Sums of squares for a spin-½ chain with XYY, YYX, XZ, ZX and X terms

Each site n ∈ ℤ has a spin ½, with Pauli matrices Xₙ, Yₙ, Zₙ, and

H = Σₙ [−XₙYₙ₊₁Yₙ₊₂ − YₙYₙ₊₁Xₙ₊₂ + XₙZₙ₊₁ + ZₙXₙ₊₁ + 1.5 Xₙ].

Bound the ground-state energy per site, e, by writing H as a constant plus squares.

Bounds are rounded outwards (lower ones down, upper ones up), but values after ≈ are rounded to the nearest. Gaps come from the printed numbers.

Term by term, e ≥ −5.5. Anticommuting terms do better, with a term shared among its translates where that helps: (−X₁Y₂Y₃ + X₁Z₂ + 1.5X₂)² = 4.25 and (−0.5Y₁Y₂X₃ − 0.5Y₂Y₃X₄ + Z₃X₄)² = 1.5, so e ≥ −√4.25 − √1.5 ≥ −3.287.

A square A†A has a nonnegative mean, and a Pauli string's lies in [−1, 1]. Write ≃ for equality once summed over translates.
A = 11 + 7X₃ + 4X₁Z₂ + 5X₂Z₃ − 5X₁Y₂Y₃ − 4X₂Y₃Y₄ has A†A = 252 + 154X₃ + 88X₁Z₂ + 110X₂Z₃ − 110X₁Y₂Y₃ + 6X₁Z₂X₃ − 88X₂Y₃Y₄ ≃ 252 + 154X₁ + 198X₁Z₂ − 198X₁Y₂Y₃ + 6X₁Z₂X₃.
B = 9 + 5X₂ + 4Z₂X₃ + 3Z₃X₄ − 3Y₁Y₂X₃ − 4Y₂Y₃X₄ has B†B = 156 + 90X₂ + 72Z₂X₃ + 54Z₃X₄ − 54Y₁Y₂X₃ − 2X₂Z₃X₄ − 72Y₂Y₃X₄ ≃ 156 + 90X₁ + 126Z₁X₂ − 2X₁Z₂X₃ − 126Y₁Y₂X₃.
The summand of H is then ≃ (1/198) A†A + (1/126) B†B − 580/231 + (1/126) X₁ − (10/693) X₁Z₂X₃, so e ≥ −580/231 − 1/126 − 10/693 = −3511/1386 ≈ −2.5332.

Matrix-product states of bond dimension χ give e ≤ −2.308 (χ = 2), −2.3578 (χ = 4) and −2.3581 (χ = 8 to 32). From its unrounded means, the best has ⟨A†A⟩ = 15.5 and ⟨B†B⟩ = 10.5. With their weights these contribute 0.078 + 0.083 = 0.161 to its excess of about 0.175 over −3511/1386, and the leftover strings the rest. The best product state found has −2.1773, which puts the correlation energy at about 0.1808. Gaps to −2.3581 below are fractions of that.

A semidefinite program finds the best squares built from all strings, of limited length, in a window of sites, with leftover terms of H bounded by their size:

most factors | most sites spanned | window | strings | e ≥ | gap | time
1 | 1 | 4 | 13 | −4.423 | 11× | 0.02 s
1 | 1 | 12 | 37 | −4.416 | 11× | 0.02 s
2 | 2 | 4 | 40 | −2.446 | 49% | 0.03 s
2 | 2 | 10 | 112 | −2.402 | 24% | 0.3 s
2 | 3 | 6 | 100 | −2.371 | 7.1% | 0.2 s
3 | 3 | 4 | 112 | −2.391 | 18% | 0.2 s
3 | 3 | 6 | 208 | −2.3628 | 2.6% | 3 s
2 | 3 | 10 | 184 | −2.3662 | 4.5% | 2 s

So −2.3628 ≤ e ≤ −2.3581. The lower bound comes from the row (3, 3, 6), by a separate certificate that is not printed. The row (2, 3, 6) falls from −2.371 to −2.380 when the squares may not use Yₙ anywhere, −2.377 without Zₙ, −2.376 without Xₙ, −2.376 without XₙYₙ₊₁, −2.376 without YₙXₙ₊₁, −2.375 without YₙYₙ₊₁, −2.373 without YₙZₙ₊₁ and −2.373 without ZₙYₙ₊₁. Other strings, which it uses no more than these, were not tested.

uncertified mean | best row's optimum | trial state
XₙYₙ₊₁Yₙ₊₂ | 0.261 | 0.249
YₙYₙ₊₁Xₙ₊₂ | 0.261 | 0.249
XₙZₙ₊₁ | −0.349 | −0.350
ZₙXₙ₊₁ | −0.349 | −0.350
Xₙ | −0.762 | −0.774
XₙZₙ₊₁Xₙ₊₂ | 0.189 | 0.204